He⁺ in a spherical cavity with a harmonic potential and a Robin wall: Temple and Lehmann bounds

In atomic units, H = −½∇² − 2/r + 0.005r² acts in the 3D continuum region r < 5, with ∂ψ/∂r = −½ψ at r = 5. Enclose E, the lowest level with ℓ = 1. Levels are counted within that sector.

Bounds, including intermediate ones, are rounded outwards (lower ones down, upper ones up). Gaps and percentages come from the printed numbers.

If E < ρ ≤ E₂, the second level, then (H − E)(H − ρ) ≥ 0. That gives Temple's E ≥ ⟨H⟩ − variance/(ρ − ⟨H⟩) whenever ⟨H⟩ < ρ. A polynomial with one node whose local energy Hψ/ψ is proved to exceed −0.017 shows that E₂ does too. Rounding down, take ρ = −0.02.

Put r = 5x and write the radial function as r f(x). On 0 < x < 1,
  Hf = [−4x f″ − 16f′ − (80 − 25x³)f]/(200x).
The measure is x⁴ dx, and f needs f′(1) = −(7/2)f(1). The first three basis functions are
  f₁ = 9 − 7x,  Hf₁ = −(76/25)/x + 14/5 + (9/8)x² − (7/8)x³
  f₂ = 11x − 9x²,  Hf₂ = −(22/25)/x − 13/5 + (18/5)x + (11/8)x³ − (9/8)x⁴
  f₃ = 13x² − 11x³,  Hf₃ = −13/5 − (31/25)x + (22/5)x² + (13/8)x⁴ − (11/8)x⁵
i, j | ⟨fᵢ, fⱼ⟩ | ⟨fᵢ, Hfⱼ⟩ | ⟨Hfᵢ, Hfⱼ⟩
1, 1 | 11/5 | −164413/252000 | 413669/1320000
1, 2 | 101/56 | −32741/72000 | 1206983/5280000
2, 2 | 43/28 | −30359/99000 | 3883499/21840000
1, 3 | 383/252 | −281/840 | ≈0.182463838
2, 3 | 479/360 | −7879/36960 | ≈0.154801851
3, 3 | 53/45 | −478237/3603600 | 377021/2520000

Alone, f₁ has ⟨H⟩ ≈ −0.297 and variance 0.05450. Subtracting 0.05450/0.277 ≈ 0.197 gives E ≥ −0.494.
The 2×2 secular equation ε² + 0.288750ε − 0.0533980 ≈ 0 has roots −0.41684 and 0.12810 (rounded up), so E ≤ −0.41684. Lehmann's vector, which maximizes the Temple bound, is near
  f = 2f₁ − f₂ = 18 − 25x + 9x²,
  Hf = −(26/5)/x + 41/5 − (18/5)x + (9/4)x² − (25/8)x³ + (9/8)x⁴,
with ⟨H⟩ ≈ −0.352 and variance 0.04201. Subtracting 0.04201/0.332 ≈ 0.127 gives E ≥ −0.479.
The 3×3 secular equation ε³ − 0.550335ε² − 0.467935ε + 1.24852e-5 ≈ 0 has roots −0.46217, 0.000026681 and 1.0125 (rounded up), so E ≤ −0.46217. Lehmann's vector is near
  f = f₁ + f₂ − f₃ = 9 + 4x − 22x² + 11x³,
  Hf = −(98/25)/x + 14/5 + (121/25)x − (131/40)x² + ½x³ − (11/4)x⁴ + (11/8)x⁵,
with ⟨H⟩ ≈ −0.3212 and variance 0.04697. Subtracting 0.04697/0.3012 ≈ 0.1559 gives E ≥ −0.478.

More polynomials close the gap, which is given relative to Δ = E₂ − E ≈ 0.457:
functions | Ritz upper | Temple with Ritz's vector | Lehmann lower | gap/Δ | seconds
1 | −0.29 | −0.50 | −0.50 | 0.46 | 0.002
2 | −0.416 | −0.559 | −0.479 | 0.14 | 0.002
3 | −0.462 | −0.527 | −0.478 | 0.035 | 0.004
4 | −0.4721 | −0.4853 | −0.4770 | 0.011 | 0.006
6 | −0.473228 | −0.473318 | −0.473304 | 1.7e-4 | 0.007
8 | −0.47323101 | −0.47323117 | −0.47323113 | 2.6e-7 | 0.01
11 | −0.4732310203433 | −0.4732310203458 | −0.4732310203450 | 3.7e-12 | 0.02

At ρ = −0.02, raising the lower bound from −0.478 to −0.4732310203450 closes 30% of the 3-function gap.

The sector's lowest level of H + gr² is concave in g, with slope ⟨r²⟩. Local-energy bounds put it above −0.4725762 at g = 0.0001, above −0.4738871 at g = −0.0001 and below −0.4732310 at g = 0. The two chords give 6.548 ≤ ⟨r²⟩ ≤ 6.561.